Bose–Bose mixture on the square–octagon lattice at filling 3/4 + 1/4

Each site of the infinite square–octagon lattice (the 4.8.8 tiling, whose squares are joined by link bonds) holds any number of bosons a and b, with n = n_a + n_b. A site has 2 square bonds and 1 link bond.
H = −Σ_square K_ij − 0.1 Σ_link K_ij + Σ u_i, with K_ij = a_i†a_j + ¼b_i†b_j + h.c. and u = ¾n_a(n_a − 1) + ¾n_b(n_b − 1) + (3/8)n_a n_b.
Bound e, the lowest energy per site at mean density ⟨n_a⟩ = 3/4 and ⟨n_b⟩ = 1/4.

Bounds and percentage ranges are rounded outwards (lower ends down, upper ends up), and the tail's coefficients down. Gaps and other percentages come from the printed numbers.

Anderson's bound writes H as a sum of overlapping cluster Hamiltonians h, each at least its lowest level. A chemical potential handles the density: replacing u by v = u + 1.23n_a + 0.16n_b shifts e by 0.9625. Each h conserves N = Σ n, so small N can be diagonalized (levels at or near the minimum are rounded down, to certified floors). For the tail of large N, h is bounded by a sum of one-site floors, since K_ij ≤ κ_i + κ_j with κ = n_a + ¼n_b, and minimizing over the composition gives u ≥ (15/32)n² − ¾n. Of the coefficients of n_a and n_b, the lower is used for n.
A square bond has h = −K₁₂ + (10/21)(v₁ + v₂). On |a, a⟩, |a², 0⟩ (symmetrized) it is [41/35, −2; −2, 66/35]. For N = 0…6 the lowest levels, with their (N_a, N_b), are 0, −0.414 (1, 0), −0.5031 (2, 0), −0.5029 (2, 1), −0.254 (2, 2), 0.175 (3, 2), 0.896 (3, 3). For whole n the floor is (25/112)n² − (27/35)n ≥ 0.7n − 2.4054 on each end, so h ≥ 0.7N − 4.8108, which is at least 0.0892 from N = 7 on.
A link bond has 0.1 times the h of a square bond.
So e ≥ −0.9625 − 0.5031 + 1/2 × (−0.0504) ≥ −1.491.

Trial states bound e from above. The best Gutzwiller product of one-site states that was found has probabilities P(0), P(1), … ≈ 0.297, 0.454, 0.206, 0.039, 0.004, <0.001, … with |⟨a⟩| = 0.85 and |⟨b⟩| = 0.48. From its unrounded amplitudes, on-site energy 0.338 and hopping −1.628 give e ≤ −1.290. Products of clusters of 2 sites, holding 1/2 of the square bonds, give −1.305.

In the table, a cluster's bonds first have equal weights within a class, each with its share of its ends. Then each u, n_a, n_b and bond gets its own weight. The chemical potential is optimized for every entry. Sectors up to the listed N (lower for a row's smaller clusters) are certified one by one, on symmetric states, which hold the lowest level by Perron–Frobenius. A star is all the bonds at one site. An asterisk means that the tail's floor is reached, so a higher N could do better. Gaps from the reweighted bounds to −1.305 are relative to T = 1.63, the size of the hopping energy in the cluster product.
clusters | sites | N ≤ | states in the largest sector | e ≥ (equal) | e ≥ (reweighted) | gap | seconds
bonds | 2, 2 | 18 | 50 | −1.491 | −1.491 | 11% | 1
pairs of adjacent bonds of one class + link bonds | 3, 2 | 11 | 300 | −1.439 | −1.435 | 8.0% | 1
stars | 4 | 18 | 24650 | −1.414 | −1.412* | 6.6% | 73
4-rings + link bonds | 4, 2 | 14 | 1900 | −1.412 | −1.410 | 6.4% | 5

Once averaged over the lattice's symmetries, a state has the same ⟨n⟩, ⟨u⟩ and ⟨K⟩ throughout each class, and reweighting exploits that. The optimum of the equally weighted 4-rings + link bonds has these uncertified averages:
part | averages | its best share of the class's u or K
α: 4 sites of degree 2 | ⟨n⟩ = 1.00, ⟨u⟩ = 0.256 | 1.00
4 square bonds α–α | ⟨K⟩ = 1.58 | 1.00
β: 2 sites of degree 1 | ⟨n⟩ = 1.00, ⟨u⟩ = 0.198 | <0.01
1 link bond β–β | ⟨K⟩ = 1.61 | 1.00
After reweighting, ⟨u⟩ = 0.233 to 0.253 on sites, ⟨K⟩ = 1.58 on square bonds and ⟨K⟩ = 1.62 on link bonds. Leaving the weights of n or of u unoptimized gives −1.412 or −1.412. With all weights free, also making equivalent sites agree on every P(n) up to n = 4 adds nothing visible. Thus −1.410 ≤ e ≤ −1.305, and the Gutzwiller bound is too high by 0.92% to 7.4% of T.

With the hopping scaled by s, using reweighted pairs of adjacent bonds of one class + link bonds:
s | e ≥ | Gutzwiller e ≤
1/4 | −0.229 | −0.149
1/2 | −0.611 | −0.498
3/4 | −1.019 | −0.887
5/4 | −1.854 | −1.700
3/2 | −2.276 | −2.114
2 | −3.122 | −2.950
As e is concave in s, the true hopping energy at s = 1 is at least (−3.122 + 1.305)/1 = −1.817 and at most (−1.305 + 0.229)/0.75 < −1.434.